Lattice gas on a chain with the infinite-range repulsion 243(1/3)ʳ, altered at short range

Each site of an infinite chain holds at most one classical particle, and every pair at distance r costs V(r) = 243(1/3)ʳ, except that V(1) = 27. Bound the least energy per site, E₀, over all configurations of density θ = 1/3, 4/11, 5/9 or 7/11.

Bounds, including those on the terms of a sum, are rounded outwards (lower ones down, upper ones up). Gaps come from the printed bounds.

Number the particles along the chain. The distance from one to its k-th successor is an integer with mean k/θ. If a potential U is convex, Jensen's inequality says that it costs least when that distance takes only the two nearest integers. Summing over k gives Hubbard's lower bound.

Here V = 27, 27, 9, 3, 1, 1/3, … is not convex, as its second difference is −18 at r = 2. The greatest convex U below V differs from it in U(2) = 18.

Another bound treats distances below R exactly, by a linear program over the frequencies of R-site windows. The positive tail can be dropped, or kept as a convex potential by extending it linearly inwards. For R = 2 the extension is 45 at r = 1, which leaves −18 for the windows. Hubbard's bound on the convex part is then added to theirs.

At θ = 1/3, k = 1 costs at least U(3) = 9 per particle. Each further step in k adds 3 to the distances, and all those terms add at least 0.3461. The sum, times θ, gives E₀ ≥ 3.1153. Particles at ⌊k/θ⌋ repeat 100 and have just these distances, at all of which U = V, so they are a ground state, and the same series, rounded up, gives E₀ ≤ 3.1154.

At θ = 4/11, k = 1 to 4 cost at least (U(2) + 3U(3))/4 = 11.25, (U(5) + U(6))/2 ≥ 0.6666, (3U(8) + U(9))/4 ≥ 0.0308 and U(11) ≥ 0.0013 per particle. Each further 4 in k adds 11 to the distances, and all those terms add at least 0.000080. The sum, times θ, gives E₀ ≥ 4.3450. The most even pattern, 10100100100 repeated, has E ≤ 5.1633. Domains that repeat 100 on 3/11 and 1100100100100100 on 8/11 of the chain do better, with E ≤ 4.4734. So Hubbard's bound leaves a gap of 2.9% of that energy. The table gives the lower bounds from windows, with their gaps.

R | tail dropped | tail kept
2 | 0 (100%) | −1.3822 (131%)
6 | 4.3636 (2.5%) | 4.4662 (0.16%)
8 | 4.4696 (0.085%) | 4.4730 (0.0089%)
10 | 4.4725 (0.020%) | 4.4730 (0.0089%)

So 4.4730 ≤ E₀ ≤ 4.4734.

At θ = 5/9, k = 1 to 5 cost at least (U(1) + 4U(2))/5 = 19.8, (2U(3) + 3U(4))/5 = 5.4, (3U(5) + 2U(6))/5 ≥ 0.733333, (4U(7) + U(8))/5 ≥ 0.096296 and U(9) ≥ 0.012345 per particle. Each further 5 in k adds 9 to the distances, and all those terms add at least 0.002237. The sum, times θ, gives E₀ ≥ 14.469. The most even pattern, 110101010 repeated, has E ≤ 18.470. Repeating 110110011011001100 does better, with E ≤ 15.646. So Hubbard's bound leaves a gap of 7.5%.

R | tail dropped | tail kept
2 | 3.000 (81%) | 10.469 (33%)
6 | 15.500 (0.93%) | 15.641 (0.032%)
8 | 15.629 (0.11%) | 15.641 (0.032%)
10 | 15.643 (0.019%) | 15.645 (0.0064%)

So 15.645 ≤ E₀ ≤ 15.646, which meet to within rounding.

At θ = 7/11, k = 1 to 7 cost at least (3U(1) + 4U(2))/7 ≥ 21.8571, (6U(3) + U(4))/7 ≥ 8.1428, (2U(4) + 5U(5))/7 ≥ 1.5714, (5U(6) + 2U(7))/7 ≥ 0.2698, (U(7) + 6U(8))/7 ≥ 0.0476, (4U(9) + 3U(10))/7 ≥ 0.0088 and U(11) ≥ 0.0013 per particle. Each further 7 in k adds 11 to the distances, and all those terms add at least 0.00033. The sum, times θ, gives E₀ ≥ 20.299. The most even pattern, 11011011010 repeated, has E ≤ 23.573. Domains that repeat 1101101101101100 on 8/11 and 110 on 3/11 of the chain do better, with E ≤ 22.883. So Hubbard's bound leaves a gap of 11%.

R | tail dropped | tail kept
2 | 7.363 (68%) | 17.026 (26%)
6 | 22.636 (1.1%) | 22.875 (0.035%)
8 | 22.863 (0.087%) | 22.882 (0.0044%)
10 | 22.879 (0.017%) | 22.882 (0.0044%)

So 22.882 ≤ E₀ ≤ 22.883, which meet to within rounding.

The linear programs took 0.5 s.